Bose–Bose mixture on the Laves graph at filling 1/2 + 1/4

Each site of the infinite Laves graph (the cubic (10,3)-a net) holds any number of bosons a and b, with n = n_a + n_b. A site has 3 neighbours.
H = −Σ_⟨ij⟩ K_ij + Σ u_i, with K_ij = a_i†a_j + b_i†b_j + h.c. and u = 10n_a(n_a − 1) + 10n_b(n_b − 1) + 40n_a n_b.
Bound e, the lowest energy per site at mean density ⟨n_a⟩ = 1/2 and ⟨n_b⟩ = 1/4.

Bounds and percentage ranges are rounded outwards (lower ends down, upper ends up). Gaps and other percentages come from the printed numbers.

Anderson's bound writes H as a sum of overlapping cluster Hamiltonians h, each at least its lowest level. A chemical potential handles the density: replacing u by v = u − 1.34n shifts e by −1.005. Each h conserves N = Σ n, so small N can be diagonalized (levels at or near the minimum are rounded down, to certified floors). For the tail of large N, h is bounded by a sum of one-site floors, since ±K_ij ≤ n_i + n_j, and minimizing over the composition gives u ≥ 10n² − 10n.
A bond has h = −K₁₂ + (1/3)(v₁ + v₂). On |a, b⟩, |ab, 0⟩ (symmetrized) it is [−67/75, −2; −2, 12.44]. For N = 0…2 the lowest levels, with their (N_a, N_b), are 0, −1.4467 (1, 0), −1.4474 (2, 0). For whole n the floor is (10/3)n² − 4.78n ≥ 5n − 967/150 on each end, so h ≥ 5N − 967/75, which is at least 2.1066 from N = 3 on. So e ≥ 1.005 + 3/2 × (−1.4474) ≥ −1.167.

For the star of bonds around a site, let h be 0.53u − 0.94n at the centre, plus the mean of 0.47u − 0.91n − 1.5K over its 3 neighbours. For N = 0…5 the lowest levels, with their (N_a, N_b), are 0, −1.544 (1, 0), −2.141 (2, 0), −2.453 (3, 0), −2.387 (4, 0), −0.041 (5, 0). For whole n the floor is 5.3n² − 7.74n ≥ 2n − 4.44 on the centre and (47/30)n² − 2.37n ≥ 2n − 841/300 on each of 3 tips, so h ≥ 2N − 12.85, which is at least −0.85 from N = 6 on. The stars add up to H with u replaced by u − 1.85n, so e ≥ 1.3875 − 2.453 ≥ −1.066.

Trial states bound e from above. The best Gutzwiller product of one-site states that was found without phase separation has probabilities P(0), P(1), … ≈ 0.257, 0.737, 0.006, <0.001, … with |⟨a⟩| = 0.44 and |⟨b⟩| = 0.30. From its unrounded amplitudes, on-site energy 0.1515 and hopping −0.8371 give e ≤ −0.685. Products of clusters of 2 sites, holding 1/3 of the bonds, give −0.724. Those of 4 sites, holding 1/2 of the bonds, give −0.745. Separating the species, each at density 3/4, in a cluster product, gives 2/3 × (−0.793) + 1/3 × (−0.793), or e ≤ −0.793.

In the table, a cluster's bonds first have equal weights within a class, each with its share of its ends. Then each u, n_a, n_b and bond gets its own weight. The chemical potential is optimized for every entry. Sectors up to the listed N are certified one by one, on symmetric states, which hold the lowest level by Perron–Frobenius. A double star is a bond and every bond that touches it. Gaps from the reweighted bounds to −0.793 are relative to T = 1.02, the size of the hopping energy in the phase-separated state.
clusters | sites | N ≤ | states in the largest sector | e ≥ (equal) | e ≥ (reweighted) | gap | seconds
bonds | 2 | 18 | 50 | −1.166 | −1.166 | 37% | 0.4
pairs of adjacent bonds | 3 | 6 | 52 | −1.099 | −1.099 | 30% | 0.1
stars | 4 | 7 | 145 | −1.067 | −1.066 | 27% | 0.3
double stars | 6 | 10 | 9588 | −0.986 | −0.971 | 17% | 12

Once averaged over the lattice's symmetries, a state has the same ⟨n⟩, ⟨u⟩ and ⟨K⟩ throughout each class, and reweighting exploits that. The optimum of the equally weighted double stars has these uncertified averages:
part | averages | its best share of the class's u or K
α: 2 sites of degree 3 | ⟨n⟩ = 0.74, ⟨u⟩ = 0.259 | 0.68
β: 4 sites of degree 1 | ⟨n⟩ = 0.77, ⟨u⟩ = 0.286 | 0.32
1 bond α–α | ⟨K⟩ = 0.72 | 0.34
4 bonds α–β | ⟨K⟩ = 0.87 | 0.66
After reweighting, ⟨u⟩ = 0.265 on sites and ⟨K⟩ = 0.82 on bonds. Leaving the weights of n, of u or of the bonds unoptimized gives −0.977, −0.975 or −0.986. With all weights free, also making equivalent sites agree on every P(n) up to n = 4 adds nothing visible. At the reweighted optimum (−0.971) the 6-site cluster has N = 4 and 5 with weights 0.50 and 0.50. Thus −0.971 ≤ e ≤ −0.793, and the Gutzwiller bound is too high by 10% to 29% of T.

With the hopping scaled by s, using reweighted stars:
s | e ≥ | Gutzwiller e ≤
1/4 | −0.210 | −0.147
1/2 | −0.460 | −0.308
3/4 | −0.747 | −0.487
5/4 | −1.415 | −0.906
3/2 | −1.790 | −1.153
2 | −2.609 | −1.725
As e is concave in s, the true hopping energy at s = 1 is at least (−2.609 + 0.793)/1 = −1.816 and at most (−0.793 + 0.21)/0.75 < −0.777.